Quantum Max Cut on a gyroelongated triangular bipyramid

On 8 qubits, hᵢⱼ = (1 − SWAPᵢⱼ)/2 projects on a singlet. Bound the top eigenvalue λ of Σ hᵢⱼ over the 18 edges 1–2, 1–3, 1–4, 1–5, 1–7, 2–3, 2–5, 2–6, 2–7, 3–4, 3–6, 3–7, 4–5, 4–6, 4–8, 5–6, 5–8, 6–8.

Bounds are rounded outwards (lower ones down, upper ones up). Percentages come from the printed bounds, and the share of λ that the matching achieves is rounded down.

Any state's score bounds λ from below. A maximum cut, {1,6,7,8} | {2,3,4,5}, misses 1–7, 2–3, 2–5, 3–4, 4–5, 6–8, and scores 12/2 as a product state. Singlets on the matching 1–7, 2–6, 3–4, 5–8 leave 1/4 on the other edges, and score 4 + 14/4 = 7.5.

From above, a star of d edges has Σh ≤ (d+1)/2, so the positive parts of 2⟨h⟩ − 1 form a fractional matching. Its dual, yᵢ + yⱼ ≥ 1 with y = 1/2 on every vertex, gives λ ≤ (18 + 4)/2 = 11.

Squares of Hermitian operators are nonnegative, and expand by h² = h and {hᵢⱼ, hᵢₖ} = (hᵢⱼ + hᵢₖ − hⱼₖ)/2. Images are under the 12 symmetries generated by (1 2)(4 6), (2 3)(4 5) and (1 5)(2 4)(3 6)(7 8).
  (9 − 3(h₁₂ + h₁₃) − 4(h₁₄ + h₁₅ + h₁₇))² = 81 − 22.5(h₁₂ + h₁₃) − 28(h₁₄ + h₁₅ + h₁₇) − 4.5h₂₃ − 6(h₂₄ + h₂₅ + h₂₇ + h₃₄ + h₃₅ + h₃₇) − 8(h₄₅ + h₄₇ + h₅₇), weight 3, 6 images
  (5 − 3(h₁₇ + h₂₇ + h₃₇))² = 25 − 12(h₁₇ + h₂₇ + h₃₇) − 4.5(h₁₂ + h₁₃ + h₂₃), weight 7, 2 images
The weighted sum is ≥ 0, with constant 6×3×81 + 2×7×25 = 1808. Dropping non-edges, each coefficient of −h should reach 204:
  1–2, 1–3, 2–3, 4–5, 4–6, 5–6: 2×3×22.5 + 3×4.5 + 3×8 + 7×4.5 = 204
  1–4, 1–5, 2–5, 2–6, 3–4, 3–6: 2×3×28 + 2×3×6 = 204
  1–7, 2–7, 3–7, 4–8, 5–8, 6–8: 3×28 + 2×3×6 + 7×12 = 204
So λ ≤ 1808/204 < 8.8628.

Diagonalization certifies 8.37130 ≤ λ ≤ 8.37131. Measured from the lower end, the stars are 31% off and these squares 5.9%. At level k of a hierarchy, a semidefinite program finds the best sum of squares of degree-k polynomials in Paulis or swaps:
  Pauli level 1 (6 moments): λ ≤ 10.1251, 21% off
  swap level 1 (34 moments): λ ≤ 8.4105, 0.47% off
  Pauli level 2 (34 moments): λ ≤ 8.3747, 0.041% off
  swap level 1 plus products of two edges (89 moments, 0.2 s): λ ≤ 8.37131, <0.001% off

Uncertified ⟨h⟩ at swap level 1 (in brackets, the top eigenstate), for one edge of each symmetry class: 0.23 (0.23) on 1–2, 0.58 (0.58) on 1–4, 0.59 (0.59) on 1–7. The relaxation puts 7.537 on the 21 pairs within {1…7}, where a total spin ≥ 1/2 allows (7 − 1)(7 + 3)/8 = 7.5. That constraint with its symmetry images gives 8.3902, closing 52% of the gap.

Total spin 4 scores 0. For each lower total spin S, the top eigenvalue, and its bound from swap level 1 with ⟨hS²⟩ = S(S+1)⟨h⟩ imposed:
  S = 3, irrep [7,1], dimension 8 − 1 = 7: 3.5; bound 3.559
  S = 2, irrep [6,2], dimension 28 − 8 = 20: x/2 ≈ 6.115, where x³ − 24x² + 176x − 392 = 0; bound 6.152
  S = 1, irrep [5,3], dimension 56 − 28 = 28: x/2 ≈ 7.618, where x² − 26x + 164 = 0; bound 7.751
  S = 0, irrep [4,4], dimension 70 − 56 = 14: x/2 ≈ 8.371, where x⁴ − 48x³ + 836x² − 6224x + 16560 = 0; bound 8.383
Only S = 0 has a bound reaching λ.

By the printed squares alone, the matching achieves 7.5/8.8628 ≥ 84.6% of λ.